Local energies for Rydberg atoms with blockade on a star with four arms

The bonds ⟨ij⟩ are 1–2, 1–3, 1–4, 1–5. Each atom is 0 or 1 (excited, at energy δ), and bonded atoms are never both excited. Each allowed flip has amplitude −g. Enclose the lowest eigenvalue E₀ for
  (a) g = 1; δ = −2
  (b) g = 1 on site 1 and 3 elsewhere; δ = −4 on site 1 and −2 elsewhere
  (c) g = 1; δ = 2

Bounds are rounded outwards (lower ones down, upper ones up). Percentages come from the rounded numbers as printed.

(a) No off-diagonal element is positive, so by Perron–Frobenius some ground state is nonnegative and has every symmetry. Up to the site permutations (2 3 4 5) and (2 3), the amplitudes (with their weights) are ψ₁ on 00000 (1), ψ₂ on 10000 (1), ψ₃ on 01000 (4), ψ₄ on 01100 (6), ψ₅ on 01110 (4), ψ₆ on 01111 (1). The weight w counts the configurations that share an amplitude. H is symmetric for the squared norm Σ wψ², and ⟨H⟩ = Σ wψ(Hψ)/Σ wψ². On the amplitudes, H acts as
  (Hψ)₁ = −ψ₂ − 4ψ₃
  (Hψ)₂ = −ψ₁ − 2ψ₂
  (Hψ)₃ = −ψ₁ − 2ψ₃ − 3ψ₄
  (Hψ)₄ = −2ψ₃ − 4ψ₄ − 2ψ₅
  (Hψ)₅ = −3ψ₄ − 6ψ₅ − ψ₆
  (Hψ)₆ = −4ψ₅ − 8ψ₆
The row sums are −5, −3, −6, −8, −10, −12, so E₀ ≥ −12 (Gershgorin).

For any positive ψ, the lowest level is a weighted average of the entry-by-entry ratios Hψ/ψ, as the overlap of ψ with that nonnegative ground state shows. So the least ratio is a lower bound (Barta), while ⟨H⟩ is an upper bound. ψ = (1, 1, 1, 1, 2, 4) gives Hψ = (−5, −3, −6, −10, −19, −40), with ratios −5, −3, −6, −10, −9.5, −10. The least gives E₀ ≥ −10, and ⟨H⟩ = (−5 − 3 − 24 − 60 − 152 − 160)/(1 + 1 + 4 + 6 + 16 + 16) = −101/11 ≤ −9.1818.

ψ = (1, 1, 1, 2, 4, 9) gives Hψ = (−5, −3, −9, −18, −39, −88), with ratios of about −5, −3, −9, −9, −9.75, −9.78. The least gives E₀ ≥ −88/9 ≥ −9.7778, and ⟨H⟩ = (−5 − 3 − 36 − 216 − 624 − 792)/(1 + 1 + 4 + 24 + 64 + 81) = −1676/175 ≤ −9.5771.

ψ = (3, 1, 6, 14, 33, 79) gives Hψ = (−25, −5, −57, −134, −319, −764), with ratios of about −8.33, −5, −9.5, −9.57, −9.67, −9.67. The least gives E₀ ≥ −764/79 ≥ −9.6709, and ⟨H⟩ = (−75 − 5 − 1368 − 11256 − 42108 − 60356)/(9 + 1 + 144 + 1176 + 4356 + 6241) ≤ −9.6560.

Hence −9.6709 ≤ E₀ ≤ −9.6560, a gap of 0.90% of the trial energy's depth below the best unsymmetrized configuration (at −8). Numerically (uncertified) E₀ ≈ −9.6569, so the lower bound has 94% of the slack.

(b) Now
  (Hψ)₁ = −ψ₂ − 12ψ₃
  (Hψ)₂ = −ψ₁ − 4ψ₂
  (Hψ)₃ = −3ψ₁ − 2ψ₃ − 9ψ₄
  (Hψ)₄ = −6ψ₃ − 4ψ₄ − 6ψ₅
  (Hψ)₅ = −9ψ₄ − 6ψ₅ − 3ψ₆
  (Hψ)₆ = −12ψ₅ − 8ψ₆
The row sums are −13, −5, −14, −16, −18, −20, so E₀ ≥ −20.

ψ = (3, 1, 3, 3, 4, 5) gives Hψ = (−37, −7, −42, −54, −66, −88), with ratios of about −12.33, −7, −14, −18, −16.5, −17.6. The least gives E₀ ≥ −18, and ⟨H⟩ = (−111 − 7 − 504 − 972 − 1056 − 440)/(9 + 1 + 36 + 54 + 64 + 25) = −1030/63 ≤ −16.3492.

ψ = (5, 1, 6, 8, 11, 15) gives Hψ = (−73, −9, −99, −134, −183, −252), with ratios of about −14.6, −9, −16.5, −16.75, −16.64, −16.8. The least gives E₀ ≥ −84/5 = −16.8, and ⟨H⟩ = (−365 − 9 − 2376 − 6432 − 8052 − 3780)/(25 + 1 + 144 + 384 + 484 + 225) ≤ −16.6381.

ψ = (25, 2, 34, 47, 65, 90) gives Hψ = (−410, −33, −566, −782, −1083, −1500), with ratios of about −16.4, −16.5, −16.65, −16.64, −16.66, −16.67. The least gives E₀ ≥ −50/3 ≥ −16.6667, and ⟨H⟩ = (−10250 − 66 − 76976 − 220524 − 281580 − 135000)/(625 + 4 + 4624 + 13254 + 16900 + 8100) ≤ −16.6501.

Hence −16.6667 ≤ E₀ ≤ −16.6501, a gap of 0.19% of the trial energy's depth below the best unsymmetrized configuration (at −8). Numerically E₀ ≈ −16.6502, so the lower bound has over 99% of the slack.

(c) Now
  (Hψ)₁ = −ψ₂ − 4ψ₃
  (Hψ)₂ = −ψ₁ + 2ψ₂
  (Hψ)₃ = −ψ₁ + 2ψ₃ − 3ψ₄
  (Hψ)₄ = −2ψ₃ + 4ψ₄ − 2ψ₅
  (Hψ)₅ = −3ψ₄ + 6ψ₅ − ψ₆
  (Hψ)₆ = −4ψ₅ + 8ψ₆
The row sums are −5, 1, −2, 0, 2, 4, so E₀ ≥ −5.

ψ = (5, 2, 2, 1, 1, 1) gives Hψ = (−10, −1, −4, −2, 2, 4), with ratios −2, −0.5, −2, −2, 2, 4. The least gives E₀ ≥ −2, and ⟨H⟩ = (−50 − 2 − 32 − 12 + 8 + 4)/(25 + 4 + 16 + 6 + 4 + 1) = −3/2 = −1.5.

ψ = (57, 15, 22, 9, 4, 2) gives Hψ = (−103, −27, −40, −16, −5, 0), with ratios of about −1.81, −1.8, −1.82, −1.78, −1.25, 0. The least gives E₀ ≥ −20/11 ≥ −1.8182, and ⟨H⟩ = (−5871 − 405 − 3520 − 864 − 80)/(3249 + 225 + 1936 + 486 + 64 + 4) = −895/497 ≤ −1.8008.

Hence −1.8182 ≤ E₀ ≤ −1.8008, a gap of 0.97% of the trial energy's depth below the best unsymmetrized configuration (at 0). Numerically E₀ ≈ −1.8018, so the lower bound has 94% of the slack.